Inner projections for two electrons on a sphere

Two electrons on the surface of a sphere in ℝ³ have H = −½(∇₁² + ∇₂²) + V, with V = 0.8/r along the chord r, for unit radius. For a radius of 0.8 bohr the energy is E/0.64 hartree. E is the second level of symmetry ³Dᵉ, whose states are functions of r times x₁y₁ − x₂y₂.

Bounds are rounded outwards (lower ones down, upper ones up). Gaps come from the printed numbers.

Write the state as f(r) times the free state with orbital momenta 0 and 2. On f, H = 3 + K + V, and means ⟨…⟩ have the weight r³(4 − r²) on [0, 2]. Here Krᵏ = ¼k(k + 6) rᵏ − k(k + 2) rᵏ⁻², so Kr = −3/r + (7/4)r and Kr² = −8 + 4r². Its levels are 0, 4, 10, 18, … ⟨Krᵏ⟩ = 0 and ⟨r⟩ = 48/35 give ⟨r⁻¹⟩ = 4/5, ⟨r²⟩ = 2, ⟨r³⟩ = 64/21, ⟨r⁴⟩ = 24/5 and ⟨r⁵⟩ = 256/33.

Schwarz's inequality gives V ≥ |g⟩⟨g|/⟨g²/V⟩ for any g. Choosing g = (K − ε)f makes this weaker repulsion solvable: it lifts as many of K's levels above ε as the quadratic form G = ⟨fg⟩ + ⟨g²/V⟩ has negative directions. Try f = 1 − (1/2)r², with Kf = 4 − 2r² and 1/V = r/0.8:
⟨f²⟩ = ⟨1 − r² + (1/4)r⁴⟩ = 1 − 2 + 6/5 = 1/5
⟨rf²⟩ = ⟨r − r³ + (1/4)r⁵⟩ = 48/35 − 64/21 + 64/33 = 304/1155.
So G = (76/231)(ε − 4)² − (1/5)(ε − 4), negative from 4.000 to 4.608. Hence E − 3 ≥ 4.607.

At ε = 4.746, one of two levels must be lifted:
f = 1 + 0.464r − 0.805r²
g = −1.392/r + 1.694 − 1.390144r + 0.60053r²
⟨fg⟩ ≈ ⟨−1.392/r + 1.048112 + 0.516432r − 1.408167r² + 1.397712r³ − 0.4834267r⁴⟩ ≈ −0.234327
⟨g²/V⟩ ≈ ⟨2.42208/r − 5.89512 + 8.424746r − 7.977104r² + 4.95887r³ − 2.087058r⁴ + 0.4507954r⁵⟩ ≈ 0.234221.
G ≈ −0.000106 < 0, so E − 3 ≥ 4.746. Bazley's projection on 2, 3, 4, 8 and 16 of K's eigenfunctions gives 4.656, 4.720, 4.738, 4.7511 and 4.75321.

Building f from the first n of 1, r, r², …, with Rayleigh–Ritz in the same, encloses E − 3. Gaps are relative to V's shift of this level, about 0.754.
n | lower | upper | gap | time
3 | 4.7463 | 4.7541 | 1.0% | 10 ms
4 | 4.753521 | 4.753570 | 0.0065% | 20 ms
6 | 4.753567911 | 4.753567927 | 2.1×10⁻⁶% | 20 ms
So 7.753567911 ≤ E ≤ 7.753567927.